First stop band for sound in a laminate of four layers

Longitudinal waves cross an infinite laminate of period 1, obeying −(p u′)′ = λ w u with λ = (2πν)². Its layers have thicknesses d = 0.2, 0.3, 0.3 and 0.2, moduli p = 1, 5, 1 and 4, and densities w = 2, 1, 2 and 5. Bound the frequencies ν₁ and ν₂ at the edges of the first gap.

Bounds are rounded outwards (lower ones down, upper ones up). Percentages come from the printed numbers, and those after “at least” are rounded down.

The edges are the two lowest antiperiodic eigenvalues λⱼ = 1/xⱼ, and by Hadamard's theorem the period's transfer matrix has (2 + tr T)/4 = Π(1 − λxⱼ). A layer with r = d/p, m = wd and φ² = λrm multiplies (u, pu′) by [[cos φ, r sin φ/φ], [−λm sin φ/φ, cos φ]]. The running product T is a power series with exact rational coefficients, shown here cut short and rounded:

through layer | r | m | T₁₁ | T₁₂ | T₂₁ | T₂₂
1 | 0.2 | 0.4 | 1 − 0.04λ + 0.00026667λ² | 0.2 − 0.0026667λ | −0.4λ + 0.0053333λ² | 1 − 0.04λ + 0.00026667λ²
2 | 0.06 | 0.3 | 1 − 0.073λ + 0.0010322λ² | 0.26 − 0.0070467λ | −0.7λ + 0.021833λ² | 1 − 0.109λ + 0.0016202λ²
3 | 0.3 | 0.6 | 1 − 0.373λ + 0.021802λ² | 0.56 − 0.072147λ | −1.3λ + 0.14663λ² | 1 − 0.355λ + 0.021688λ²
4 | 0.05 | 1 | 1 − 0.463λ + 0.039105λ² | 0.61 − 0.10431λ | −2.3λ + 0.56047λ² | 1 − 0.94λ + 0.10748λ²

The full, unrounded product has
(2 + tr T)/4 ≈ 1 − 0.35075 λ + 0.03664633 λ² − 0.001431164 λ³ + 2.932570×10⁻⁵ λ⁴ − 3.712418×10⁻⁷ λ⁵ + …

The xⱼ are the Green's operator's eigenvalues, all positive, and Newton's identities give its traces sₙ = Σ xⱼⁿ:
s₁ = Σr Σm/4 = 0.61×2.3/4 = 0.35075
s₂ ≈ 0.35075 s₁ − 0.03664633 × 2 ≈ 0.04973290
s₃ ≈ 0.35075 s₂ − 0.03664633 s₁ + 0.001431164 × 3 ≈ 0.008883606
s₄ ≈ 0.35075 s₃ − 0.03664633 s₂ + 0.001431164 s₁ − 2.932570×10⁻⁵ × 4 ≈ 0.001678075
s₅ ≈ 0.35075 s₄ − 0.03664633 s₃ + 0.001431164 s₂ − 2.932570×10⁻⁵ s₁ + 3.712418×10⁻⁷ × 5 ≈ 0.0003257794

Since x₁ ≤ s₁, ν₁ ≥ 0.268 (Lyapunov, Krein). The ratio sₙ/sₙ₋₁ bounds x₁ from below, being a weighted mean of the xⱼ. Likewise the roots of (s₃ − xs₂)(s₅ − xs₄) = (s₄ − xs₃)² are Ritz values, and bound x₁ and x₂ from below. From these s₂ to s₅, x² − 0.285337x + 0.0172270 ≈ 0, so x₁ ≥ 0.19859 and x₂ ≥ 0.0867. Each leaves less of s₅ for the other: x₁⁵ + x₂⁵ ≤ s₅, with x₂ ≤ x₁, gives x₁ ≤ 0.20011 and x₂ ≤ 0.112. The exact traces confirm all four. Without rounding, in terms of ν = 1/(2π√x), and ending at other traces, against a true gap of about 0.15379 (uncertified, from the roots of 2 + tr T):

last trace | ν₁ | ν₂ | share of the gap proved
1 | ≥ 0.268 | ≥ 0.380 | none
2 | [0.337, 0.423] | ≥ 0.400 | none
3 | [0.349, 0.377] | ≥ 0.414 | 24.1%
4 | [0.3538, 0.3637] | [0.433, 0.829] | 45.1%
5 | [0.3557, 0.3572] | [0.477, 0.541] | 77.9%
6 | [0.356180, 0.356281] | [0.503, 0.514] | 95.4%
7 | [0.3562121, 0.3562191] | [0.5090, 0.5106] | 99.3%
8 | [0.3562143, 0.3562149] | [0.50986, 0.51008] | 99.9%
9 | [0.3562145, 0.3562146] | [0.509982, 0.510015] | 99.99%

Nine traces take 15 ms and forbid 0.3562146 < ν < 0.509982, a band 36% as wide as its central frequency. By their upper bounds, the two edges supply at least 56% and 27% of s₁, and 89% and 10% of s₃. The travel time is Σ√(rm) ≈ 0.2828 + 0.1342 + 0.4243 + 0.2236, so Bragg's condition gives ν ≈ 0.470, inside the gap.